Boundary terms in a cluster bound for the ionic Hubbard model on the chain at n = 1

Spin-½ electrons move on an infinite one-dimensional lattice with sites A and B in each cell. Each cell's bonds, with the far end's cell offset in brackets, are A–B, B–A(1). Each site has two bonds.

  H = −Σ_bonds t T_ij + Σ_sites [(U/2) q_i² + ε q_i],

with T_ij = Σ_σ (c†_iσ c_jσ + h.c.) and q_i = n_i − 1. Here t = 1 and U = 8; ε = −2 on A; ε = 2 on B. There is n = 1 electron per site, and e is the ground-state energy per site.

Take the cluster A0 B0 A1 B1, with sites numbered 1 to 4 in that order. Sites are named by position, so B1 is site B of cell 1. Which equalities between the means of equivalent operators raise its lower bound on e most, starting from equal weights?

Bounds are rounded outwards (lower ones down, upper ones up). Gaps and percentages come from the printed numbers.

Averaging a ground state over the lattice's symmetries keeps its energy and gives equivalent terms equal means. So if a cluster operator h has the same total coefficient, for each type of term, as one cell of H − μ Σ q_i, then 2e = ⟨h⟩, which is at least the lowest level λ of h over all sectors of particle number and Sᶻ. Each bound has its own best μ, and a cluster's means refer to a mixture of the lowest states of h with the right density. The cluster has the bonds 12 23 34. Equal weights give
  h = −(2/3)(T_12 + T_23 + T_34) + 2(q_1² + q_2² + q_3² + q_4²) − (q_1 + q_3) + (q_2 + q_4) − μ[0.5(q_1 + q_2 + q_3 + q_4)],
and e ≥ −0.5741 at μ ≈ 0.00. The largest sector has 36 states. Some of the means that should agree are (uncertified)
  q_1² 0.138, q_3² 0.178;
  q_1 0.101, q_3 0.122;
  q_2² 0.178, q_4² 0.138;
  q_2 −0.122, q_4 −0.101;
  T_12 1.186, T_23 0.574, T_34 1.186.

Upper bounds come from trial states. Uncorrelated sites, filled at random so as to minimize just the on-site terms, have energy 0. A Hartree–Fock state (local spins up to 0.45, hardly any net spin) gives e ≤ −0.3078. Matrix-product states of bond dimension 16, 40 and 100 give e ≤ −0.4020, −0.4027 and −0.4028. A gap is the distance from a lower bound to −0.4028, relative to the energy 0.4028 gained over the uncorrelated sites.

If operators F and G are equivalent in the lattice, a multiple of F − G may be added to h, and the best one forces ⟨F⟩ = ⟨G⟩. We write S_i for the spin at i, X_ij = Σ_σ (c†_iσ c_jσ + h.c.)(n_i,−σ − ½), Y_ij = Σ_σ (c†_iσ c_jσ + h.c.)(n_i,−σ − n_j,−σ)² and R_kij = c†_k↑ c†_k↓ (c_i↓ c_j↑ + c_j↓ c_i↑) + h.c. For the five types of operator whose means disagree most, among simple ones on up to three orbitals, imposing just the most violated relation gives
  Y_12 − Y_23, with mean 0.670: e ≥ −0.5485;
  T_12 − T_23, with mean 0.612: e ≥ −0.5509;
  S_2·S_3 − S_1·S_2, with mean 0.407: e ≥ −0.5404;
  X_12 − X_32, with mean 0.161: e ≥ −0.5658;
  X_23 − X_43, with mean 0.161: e ≥ −0.5658.
Each step below makes such trials and keeps the best, reoptimizing all coefficients. An arrow is a translation, and ~ another symmetry.
step | F | G | their sites | ⟨F⟩, ⟨G⟩ before | both after | lower bound | its rise as a share of the starting gap
1 | S_2·S_3 | S_1·S_2 | B0 A1 ~ A0 B0 | −0.163, −0.570 | −0.392 | −0.5404 | 20%
2 | q_2² T_34 | q_4² T_23 | B0 A1 B1 ~ B1 B0 A1 | 0.174, 0.063 | 0.113 | −0.5186 | 13%
3 | q_3² | q_1² | A1 → A0 | 0.183, 0.099 | 0.150 | −0.5082 | 6.1%
4 | Y_12 | Y_23 | A0 B0 ~ B0 A1 | 0.902, 0.726 | 0.838 | −0.5005 | 4.5%
5 | X_12 | X_32 | A0 B0 ~ A1 B0 | 0.242, 0.141 | 0.187 | −0.4950 | 3.2%
6 | T_23 | T_34 | B0 A1 ~ A1 B1 | 0.937, 0.796 | 0.889 | −0.4869 | 4.7%
7 | q_1 | q_3 | A0 → A1 | 0.130, 0.103 | 0.111 | −0.4816 | 3.1%
8 | Y_34 | Y_12 | A1 B1 → A0 B0 | 0.810, 0.788 | 0.791 | −0.4760 | 3.3%
9 | R_234 | R_423 | B0 A1 B1 ~ B1 B0 A1 | 0.009, −0.018 | −0.006 | −0.4734 | 1.5%
10 | R_123 | R_312 | A0 B0 A1 ~ A1 A0 B0 | 0.019, 0.001 | 0.006 | −0.4728 | 0.4%
11 | q_4 S_2·S_3 | q_2 S_3·S_4 | B1 B0 A1 ~ B0 A1 B1 | 0.039, 0.034 | 0.036 | −0.4724 | 0.2%
12 | q_2² | q_4² | B0 → B1 | 0.157, 0.153 | 0.157 | −0.4720 | 0.2%

At step 2 the largest mismatch, 0.112 between Y_12 and Y_23, would have gained 0.0013, against 0.0218 for the one kept. Steps 1, 2, 4, 5, 8, 9, 10 and 11 bring in operators that h did not contain. Rounded to three decimals, the final certificate, at μ = −0.094, adds to h
  0.091(S_2·S_3 − S_1·S_2) + 0.407(q_2² T_34 − q_4² T_23) + 1.667(q_3² − q_1²) + 1.568(Y_12 − Y_23) + 0.157(X_12 − X_32) + 1.414(T_23 − T_34) + 0.592(q_1 − q_3) + 1.362(Y_34 − Y_12) + 0.303(R_234 − R_423) + 0.115(R_123 − R_312) + 1.216(q_4 S_2·S_3 − q_2 S_3·S_4) + 0.71(q_2² − q_4²).
With 0, 1, 2, … electrons the lowest levels are about 7.81, 2.05, −0.41, −0.943, −0.944, −0.929, −0.944, 4.13, 8.19. The proved minimum gives e ≥ −0.9439/2 ≥ −0.4720.

Optimizing the weights of H's terms imposes 6 relations and gives −0.4728. Whole families, with P_ij = c†_i↑ c†_i↓ c_j↓ c_j↑ + h.c. and S_ij = ½ c†_i σ c_j + h.c. (σ being the Pauli matrices), add to that:
family | more relations | lower bound | share of that gap closed
+ X_ij | 6 | −0.4718 | 1.4%
+ q_i q_j² | 6 | −0.4718 | 1.4%
+ Y_ij | 2 | −0.4722 | 0.9%
+ R_kij | 2 | −0.4722 | 0.9%
+ q_k S_i·S_j | 2 | −0.4725 | 0.4%
+ q_k T_ij | 2 | −0.4726 | 0.3%
+ q_k² T_ij | 2 | −0.4727 | 0.1%
+ the families on up to two orbitals together | 22 | −0.4718 | 1.4%
+ the families on up to three orbitals together | 34 | −0.4718 | 1.4%
The single families' largest mismatches at the optimized weights are X_43 −0.181 against X_21 −0.190; q_3 q_1² 0.020 against q_1 q_3² 0.016; Y_23 0.789 against Y_12 0.785; R_123 0.014 against R_312 0.001; q_3 S_1·S_2 −0.035 against q_1 S_2·S_3 −0.039; q_3 T_12 0.121 against q_1 T_23 0.116; q_3² T_12 0.165 against q_1² T_23 0.161.
The families S_k·S_ij, q_i² q_j², q_k² S_i·S_j, q_i q_j, S_i·S_j and P_ij, with twelve relations in all, gain next to nothing alone and have no row. The last row took <0.1 s from a warm start, and the twelve chosen relations reach 99.8% of its gain over their starting point.

The gap 0.0690 of the best bound splits among the terms of H by the difference of their uncertified means:
term | coefficient per site | mean in the bound | in the best trial state | part of the gap
q_i² on A | 2 | 0.15666 | 0.12401 | −0.0653
q_i on A | −1 | 0.11356 | 0.08897 | 0.0246
q_i² on B | 2 | 0.15666 | 0.12401 | −0.0653
q_i on B | 1 | −0.11356 | −0.08897 | 0.0246
T_ij | −1 | 0.87129 | 0.72092 | 0.1504

Result: −0.4718 ≤ e ≤ −0.4028, a gap of 17%. The lower bound comes from adding the family X_ij, by a separate certificate that is not shown. The best mean-field energy found, −0.3078, is too high by 0.0950 to 0.1640.